Classical spins with Kitaev, Dzyaloshinskii–Moriya and compass terms on the fcc lattice, with J₁, K₁, D₁ and K₂

The infinite fcc lattice consists of the integer points (x, y, z) with x + y + z even, with metric R² = x² + y² + z². Each site has a classical unit vector S in three dimensions, and each pair of class 1 has the energy J₁ S·S′ + K₁ S_γS′_γ + D₁ n·(S×S′) and each pair of class 2 has the energy K₂(n·S)(n·S′). For the separation (x, y, z) from S to S′, n is the shortest integer vector along it, and γ is the axis on which n vanishes.

class | R² | example | pairs per site
1 | 2 | (0,0,0) to (1,1,0) | 6
2 | 4 | (0,0,0) to (2,0,0) | 3

Bound the ground-state energy per site, E₀, for (J₁, K₁, D₁, K₂) = (−5, 5, 1, 3), (6, 1, −2, −2), (3, −3, 4, 3) and (3, 4, 2, 2).

Decimal bounds, including those on singular values, are rounded outwards (lower ones down, upper ones up). Gaps come from the printed bounds.

The Luttinger–Tisza method relaxes |S| = 1 on every site to ⟨|S|²⟩ = 1 on average. The energy is then a quadratic form in Fourier modes, so E₀ ≥ min λ(k), where λ is the lowest eigenvalue of Λ = ½ Σ M e^(ik·r), summed over the separations r, with M the matrix of a bond S·MS′. Here k·r = ux + vy + wz. The nonzero upper entries are
Λ(x,x) = 2J₁(cos u cos v + cos u cos w + cos v cos w) + 2K₁ cos v cos w + K₂ cos 2u
Λ(x,y) = 2D₁(i cos u sin w + i cos v sin w)
Λ(x,z) = −2D₁(i cos u sin v + i sin v cos w)
Λ(y,y) = 2J₁(cos u cos v + cos u cos w + cos v cos w) + 2K₁ cos u cos w + K₂ cos 2v
Λ(y,z) = 2D₁(i sin u cos v + i sin u cos w)
Λ(z,z) = 2J₁(cos u cos v + cos u cos w + cos v cos w) + 2K₁ cos u cos v + K₂ cos 2w

Symmetric points of the zone, with some exact eigenvalues, are:
k₁ = (0°, 0°, 0°): 6J₁ + 2K₁ + K₂ (×3)
k₂ = (180°, 0°, 0°): K₂ − 2J₁ − 2K₁ (×2), 2K₁ + K₂ − 2J₁
k₃ = (180°, 90°, 0°): −2J₁ − 2K₁ − K₂, K₂ − 2J₁ (×2)
k₄ = (90°, 90°, 90°): −K₂ (×3)

For (−5, 5, 1, 3), the largest singular value of M is at most 5.373 in class 1 and 3 in class 2, so term by term E₀ ≥ −6·5.373 − 3·3 ≥ −41.24.
In floating point, λ = −17, 3, −3, −3 at the symmetric points. The least found is −17.8102, at k = (13.2°, 13.2°, 13.2°). A grid of N steps along each reciprocal period misses at most B(2π/N)²/8, where B sums bounds on Λ's second derivatives in those phases. With B = 51, the grids N = 8, 64, 8192 (refined only where needed, in interval arithmetic) have the least λ = −17.3992, −17.8064, −17.8102, and so prove E₀ ≥ −21.4, −17.868, −17.8103, in 2 s.
Coplanar spins, optimized in the 8-site cell with periods (1,0,1), (0,1,1), (5,5,−6) (directions not listed), have energies per site, coupling by coupling, of (−25.60660, 8.53553, −2.44949, 2.12132) and E ≤ −17.3992. Coplanar spins at azimuth k·r on the site at r, with k = (−13.2°, 13.2°, 13.2°), all at polar angle 90° (as whenever none is given), turning right-handedly about (1,−1,−1) and averaged over a common phase, have energies (−28.43568, 9.47856, −1.54026, 2.68714) and E ≤ −17.8102. So −17.8103 ≤ E₀ ≤ −17.8102. Relative to the size of the upper bound, the gaps were 132% (terms) and 0.00056% (Luttinger–Tisza, all from the grid and rounding).

For (6, 1, −2, −2), the largest singular value of M is at most 7.589 in class 1 and 2 in class 2, so term by term E₀ ≥ −6·7.589 − 3·2 ≥ −51.54.
Here λ = 36, −16, −14, 2 at the symmetric points. The least found is −17.2029, at k = (162.9°, 0°, 0°). With B = 87, the grids N = 8, 64, 8192 have the least λ = −16.1924, −17.2027, −17.2029, and so prove E₀ ≥ −23.0, −17.31, −17.2030, in 0.8 s.
Coplanar spins, optimized in the 7-site cell with periods (1,1,0), (1,−1,0), (1,0,7) (directions not listed), have energies (−9.62325, −1.80194, −3.47107, −2) and E ≤ −16.8962. Coplanar spins with k = (162.9°, 0°, 0°), turning right-handedly about (1,0,0) and averaged over a common phase, have energies (−10.9390, −1.9116, −2.3523, −2) and E ≤ −17.2029. So −17.2030 ≤ E₀ ≤ −17.2029. The gaps were 200% (terms) and 0.00058% (Luttinger–Tisza, all from the grid and rounding).

For (3, −3, 4, 3), the largest singular value of M is at most 7.353 in class 1 and 3 in class 2, so term by term E₀ ≥ −6·7.353 − 3·3 ≥ −53.12.
Here λ = 15, −9, −3, −3 at the symmetric points. The least found is −11.8396, at k = (84.4°, 84.4°, 0°). With B = 75, the grids N = 8, 64, 8192 have the least λ = −11.7047, −11.8396, −11.8396, and so prove E₀ ≥ −17.5, −11.930, −11.8397, in 2 s. The eigenvector there is elliptical, with axis ratio 0.77.
Coplanar spins with periods (1,0,1), (0,2,0), (2,0,−2), pointing along [−1121,−1220,−1121] at (0,0,0); [1121,1220,1121] at (2,0,0); [1121,−1220,1121] at (1,1,0); [−1121,1220,−1121] at (0,1,1), have energies (0, 0, −10.936361, −0.768338) and E ≤ −11.7046. So −11.8397 ≤ E₀ ≤ −11.7046. The gaps were 354% (terms) and 1.2% (Luttinger–Tisza).

For (3, 4, 2, 2), the largest singular value of M is at most 7.745 in class 1 and 2 in class 2, so term by term E₀ ≥ −6·7.745 − 3·2 ≥ −52.47.
Here λ = 28, −12, −16, −2 at the symmetric points. The least found is −16, at k₃. With B = 69, the grids N = 8, 64, 8192 each have the least λ = −16, and so prove E₀ ≥ −21.4, −16.084, −16.0001, in 0.5 s.
Collinear spins with periods (2,0,0), (0,2,0), (1,1,2), pointing along [0,0,−1] at (0,0,0), (0,1,1); [0,0,1] at (1,1,0), (1,0,1), have energies (−6, −8, 0, −2) and E = −16. So −16.0001 ≤ E₀ ≤ −16. The gaps were 228% (terms) and 0.00063% (Luttinger–Tisza, all from the grid and rounding).